Relaxation rate of a birth–death process with self-repressed production

A count n = 0, 1, 2, … rises by one at rate b(n) = 40/(n + 3) (self-repressed production) and falls by one at rate d(n) = n + 0.02n(n − 1)(n − 2) (decay + three-body loss). Bound the generator's gap Δ, with no cut-off on n.

Bounds are rounded outwards (lower ones down, upper ones up), and the constant B in Hardy's inequality is rounded up. Percentages come from the printed bounds.

For any observable f, the differences f(n+1) − f(n) decay under a tridiagonal matrix whose row n is −d(n), a(n) = b(n) + d(n+1), −b(n+1). Constants drop out, so its lowest level is Δ. A positive trial vector with successive ratios v(n) gives Chen's Barta-type bound Δ ≥ inf κ(n), κ = a(n) − d(n)/v(n−1) − b(n+1)v(n).
With v = 1, κ = (3n⁴ + 18n³ + 65n² + 314n + 2600)/[50(n + 3)(n + 4)], and runs 13/3, 3, 184/75, 2.31, 2.43, 124/45, …. Its least value is at n = 3, so Δ ≥ 2.31.

From π(n+1)/π(n) = b(n)/d(n+1), the equilibrium π runs 0.0010, 0.014, 0.070, 0.179, 0.267, 0.246, 0.146, 0.058, 0.016, 0.0030, …, with median 4. Hardy's inequality gives Δ ≥ 1/(4B), where B is the largest product of a tail's probability and the resistance Σ1/(πb) between it and the median. From the unrounded π, the largest on each side are 0.08490 × 2.626 for n ≤ 2 and 0.2236 × 1.470 for n ≥ 6. So Δ ≥ 1/(4 × 0.329) ≥ 0.759.

To force κ ≥ x, take p(n) = b(n+1)v(n) from the pivots p(n) = a(n) − x − b(n)d(n)/p(n−1):
n | b | d | a | p at x = 2.62, rounded down | at 2.64, up
0 | 40/3 | 0 | 43/3 | 11.7 | 11.7
1 | 10 | 1 | 12 | 8.52 | 8.51
2 | 8 | 2 | 11.12 | 6.62 | 6.6
3 | 20/3 | 3.12 | 836/75 | 5.38 | 5.36
4 | 40/7 | 4.48 | 417/35 | 4.53 | 4.5
5 | 5 | 6.2 | 13.4 | 3.93 | 3.88
6 | 40/9 | 8.4 | 704/45 | 3.52 | 3.39
7 | 4 | 11.2 | 18.72 | 3.37 | 2.87
8 | 40/11 | 14.72 | 6247/275 | 4.21 | 1.43
9 | 10/3 | 19.08 | 416/15 | – | −19.3
As p(8) ≥ b(9), continue with v = 1. Then κ(9 + j) − 2.62 ≥ (3j⁴ + 126j³ + 1878j² + 11331j + 23060)/[50(j + 12)(j + 13)] ≥ 0, so Δ ≥ 2.62. The pivot −19.3 shows that a finite block has a level at or below 2.64, so Δ ≤ 2.64.

The same two tests, with x optimized:
pivots kept | tail v | Δ ≥ | Δ ≤ | width over the best upper bound | seconds
2 | 1 | 2.31 | 9.80 | 285% | 0.1
3 | 1 | 2.31 | 6.89 | 174% | 0.1
5 | 1 | 2.42 | 3.86 | 55% | 0.1
7 | 1 | 2.583 | 2.82 | 9.0% | 0.1
9 | 1 | 2.6289 | 2.6397 | 0.41% | 0.1
10 | 1 | 2.63067 | 2.6320 | 0.051% | 0.1
12 | 1 | 2.63090 | 2.63092 | <0.001% | 0.1

So 2.63090 ≤ Δ ≤ 2.63092, a width of under 0.001% of the upper bound. Hardy reaches 29% of that bound, and v = 1 reaches 88%. The test function n has ⟨b⟩/Var n ≈ 5.61/2.12, about 1.01 times that bound (uncertified).